The lowest band of a two-dimensional electron in a reversing magnetic field

H = −∂²/∂x² + (−i∂/∂y − A(x))² + V(x) acts in the continuum plane. The field B = A′ is −1 for x < 0, 0 for 0 < x < 0.5, −1 for 0.5 < x < 1.5 and 1 for x > 1.5, and A(0) = 0. V is 0.5 for 0 < x < 0.5, and otherwise 0. Enclose E, the bottom of the spectrum.

Bounds are rounded outwards (lower ones down, upper ones up), and the least values of G and the parabolas' minima are rounded down. Gaps come from the printed numbers.

Here A = −x, 0, −x + 0.5 and x − 2.5 in turn. For ψ = e^(iky)f(x), the potential for f is (A − k)² + V, with lowest level E(k). The commutator of the two velocities gives H ≥ B + V ≥ −1. Dropping the field altogether gives 0.

From above, take f = 27 + 12x − 4x² on −1.5 < x < 4.5, and 0 elsewhere.
x | ∫f² | ∫f′² | ∫Af² | ∫A²f²
−1.5 to 0 | 4293/10 | 504 | 7047/40 | 31347/280
0 to 0.5 | 4411/10 | 152/3 | 0 | 0
0.5 to 1.5 | 6016/5 | 64/3 | −9368/15 | 44368/105
1.5 to 4.5 | 10368/5 | 576 | −648/5 | 29808/35
The best k is ⟨A⟩ ≈ −0.1394, with energy 0.2778 + 0.3342 − 0.0194 + 0.0532 (the last from V), so E ≤ 0.646.

At k = −0.2, for any continuous F, expanding ∫(f′ + Ff)² ≥ 0 bounds E(k) by the least of G = F′ − F² + (A + 0.2)² + V.
x | F | G | least
below −0.5 | −0.45 + 0.9x | 0.7375 + 0.41x + 0.19x² | 0.516
−0.5 to −0.25 | −0.5 + 0.8x | 0.59 + 0.4x + 0.36x² | 0.480
−0.25 to 0 | −0.51 + 0.76x | 0.5399 + 0.3752x + 0.4224x² | 0.472
0 to 0.25 | −0.51 + 0.2x | 0.4799 + 0.204x − 0.04x² | 0.479
0.25 to 0.5 | −0.5 + 0.16x | 0.45 + 0.16x − 0.0256x² | 0.488
0.5 to 0.75 | −0.72 + 0.6x | 0.5716 − 0.536x + 0.64x² | 0.463
0.75 to 1 | −0.69 + 0.56x | 0.5739 − 0.6272x + 0.6864x² | 0.489
1 to 1.25 | −0.53 + 0.4x | 0.6091 − 0.976x + 0.84x² | 0.473
1.25 to 1.5 | −0.23 + 0.16x | 0.5971 − 1.3264x + 0.9744x² | 0.461
1.5 to 1.75 | −0.23 + 0.16x | 5.3971 − 4.5264x + 0.9744x² | 0.460
1.75 to 2 | −0.65 + 0.4x | 5.2675 − 4.08x + 0.84x² | 0.467
2 to 2.25 | −0.97 + 0.56x | 4.9091 − 3.5136x + 0.6864x² | 0.478
2.25 to 2.5 | −1.15 + 0.64x | 4.6075 − 3.128x + 0.5904x² | 0.477
2.5 to 2.75 | −1.15 + 0.64x | 4.6075 − 3.128x + 0.5904x² | 0.464
2.75 to 3 | −1.15 + 0.64x | 4.6075 − 3.128x + 0.5904x² | 0.470
above 3 | −1.93 + 0.9x | 2.4651 − 1.126x + 0.19x² | 0.797
So E(−0.2) ≥ 0.460, against an uncertified estimate of 0.562.

Outside −3.5 ≤ k ≤ 2.5, |A − k| ≥ 2.5 for 0 ≤ x ≤ 1.5. Any zero of A − k then has 2.5 magnetic lengths of uniform field on each side. Cut out with Neumann ends, that oscillator starts above 0.98|B|, and the potential is higher everywhere else, so E(k) ≥ 0.98. In between, E(k) − k² is a minimum of functions linear in k, so it's concave and lies above its chords. Fine step potentials bound E(k) at each node:
k | E(k) ≥ | parabola below E back to the last node (rounded) | its minimum
−3.5 | 9.444 | – | –
−0.7 | 0.700 | k² + 1.0771k + 0.9640 | 0.700 at −0.7
−0.3 | 0.562 | k² + 0.6550k + 0.6685 | 0.561 at −0.33
−0.2 | 0.561 | k² + 0.4900k + 0.6190 | 0.558 at −0.25
0 | 0.594 | k² + 0.3650k + 0.5940 | 0.560 at −0.18
0.4 | 0.747 | k² − 0.0175k + 0.5940 | 0.593 at 0.01
1.2 | 0.972 | k² − 1.3188k + 1.1145 | 0.679 at 0.66
2.5 | 0.999 | k² − 3.6792k + 3.9471 | 0.562 at 1.84
The weakest stretch, −0.3 to −0.2, gives E ≥ 0.558.

Finite elements at k = −0.247 give E ≤ 0.56063. Adding nodes where the bound is weakest, with each E(k) bounded to five places:
nodes | weakest k | lower | gap/max abs(B) | seconds
2 | 0.20 | −4.3 | 4.9 | 1
4 | −0.49 | 0.35 | 0.21 | 2
7 | −0.20 | 0.5530 | 0.0076 | 3
10 | −0.26 | 0.56052 | 1.1e-4 | 4
With 10 nodes, the parabolas stay above the unrounded upper bound outside [−0.3, −0.2], so any minimizing k lies there.

At k = −0.247, ⟨x⟩ ≈ 1.35, ⟨(A − k)²⟩ ≈ 0.247 and E″ ≈ 1.2, and the regions hold 0.09796, 0.11132, 0.34176 and 0.44896 of the state (uncertified). The band dips at least 0.439 below the bulk Landau level 1.